Magnetization steps of spins 1 on a polyhedron of 8 triangles and 2 quadrilaterals

All 8 sites have spin s = 1. H = Σ J Sᵢ·Sⱼ over 16 bonds:
J = 1 on 1–2, 1–4, 1–6, 2–3, 2–4, 2–7, 2–8, 3–4, 3–7, 4–5, 4–6, 5–6, 5–7, 6–7, 6–8, 7–8
Bound the lowest energy E(S) of each total spin. With M the total Sᶻ, which M are provably the ground state's in H − hM?

Bounds on E(S) are rounded outwards (lower ones down, upper ones up), and the largest ε is rounded up. Gaps, steps and percentages come from the printed numbers.

The polarized state has E(8) = 16×1 = 16. A magnon Σ uᵢS⁻ᵢ lowers this by ε if εuᵢ = Σⱼ J sⱼ(uᵢ − uⱼ). Here Σⱼ J sⱼ is 3 on {1,3,5,8} and 5 on {2,4,6,7}, which leads to ε(ε − 6)(ε² − 8ε + 14)²(ε² − 10ε + 20) = 0. The largest ε is the top root of ε² − 10ε + 20, just under 7.2361. With each spin split into 2s spins 1/2, magnons are bosons whose hard cores and SᶻSᶻ repulsion (J > 0) only raise the energy, so E(8 − k) ≥ 16 − 7.2361k, and ε is the saturation field.

For S = 4, split H − 3M into solvable pieces and their symmetry images, whose minima add up to a lower bound. S(A) sums the spins on the sites A, and a ⊗ b → c gives the sizes of two spins and of their sum. M′ is a piece's own M:
  0.5 S₂·S(1,8) − M′ is least at 1 ⊗ 2 → 1: 0.5×(−3) − 1×1 = −2.5; likewise S₄·S(3,5), S₆·S(1,8) and S₇·S(3,5)
  0.25 S(1,2,4)² − 0.5M′ is least at spin 0: 0.25×0 − 0.5×0 = 0 [8 images]
Bonds in several pieces get their full J: 2×0.5 = 1 on 1–2, 1–4, 2–4 (and bonds equivalent by symmetry). The pieces' fields total 2×1 + 2×0.5 = 3 on 1, 3, 5, 8; 1 + 4×0.5 = 3 on 2, 4, 6, 7. Subtract the squares' s(s+1) terms, 12. The sum is −4×2.5 − 12 = −22, so at M = S, E(S) ≥ −22 + 3S.

A moment bound minimizes ⟨H⟩ requiring only ⟨O†O⟩ ≥ 0 for spin polynomials O of a given degree (at degree 3, scalars and vectors on connected sites), and that S² acts as S(S+1) in the moments used. From degree 2 it also uses two facts about a sector's lowest state: ⟨[H, Sᵢ·Sⱼ×Sₖ]⟩ = 0, and ⟨[O, [H, O]]⟩ ≥ 0 for O = Σ c Sᵢ·Sⱼ. At S = 4 the sizes are 7 (<0.1 s), 78 (0.1 s) and 449 (0.7 s) moments. Certified bounds on E(S), with the pieces retuned for each S:
S | multiplets | magnons ≥ | pieces ≥ | degree 1 ≥ | degree 2 ≥ | degree 3 ≥ | trial ≤
7 | 7 | 8.763 | 8.500 | 0.378 | 8.727 | 8.763 | 8.764
6 | 28 | 1.527 | 1.000 | −5.379 | 2.479 | 2.554 | 2.555
5 | 76 | −5.709 | −4.500 | −10.081 | −2.737 | −2.623 | −2.620
4 | 154 | −12.945 | −10.000 | −13.715 | −6.901 | −6.753 | −6.746
3 | 238 | −20.181 | −13.000 | −16.265 | −9.933 | −9.767 | −9.756
2 | 280 | −27.417 | −16.000 | −17.697 | −11.841 | −11.679 | −11.666
1 | 232 | −34.653 | −17.500 | −17.939 | −12.645 | −12.487 | −12.475
0 | 91 | −41.889 | −18.000 | −16.001 | −12.268 | −12.193 | −12.190

Relative to the spectrum's width, about 16 + 12.475 = 28.475, the worst gaps to the trial energies are 104% for magnons (at S = 0), 20% for pieces (at S = 0), 29% for degree 1 (at S = 7), 0.62% for degree 2 (at S = 3) and 0.046% for degree 3 (at S = 2).

M = S is lowest wherever its trial energy − hS is below the lower bound − hS′ of every other spin S′. That proves these steps below saturation:
  M = 1 between h = 0 and −11.679 + 12.475 = 0.796
  M = 2 between h = −11.666 + 12.487 = 0.821 and −9.767 + 11.666 = 1.899
  M = 3 between h = −9.756 + 11.679 = 1.923 and −6.753 + 9.756 = 3.003
  M = 4 between h = −6.746 + 9.767 = 3.021 and −2.623 + 6.746 = 4.123
  M = 5 between h = −2.62 + 6.753 = 4.133 and 2.554 + 2.62 = 5.174
  M = 6 between h = 2.555 + 2.623 = 5.178 and 8.763 − 2.555 = 6.208
  M = 7 between h = 8.764 − 2.554 = 6.21 and 16 − 8.764 = 7.236
The widest of these, at 1/2 of the full M, spans 15% of the saturation field. With the upper and lower bounds swapped, the same test shows that S = 0 is never lowest at any h ≥ 0.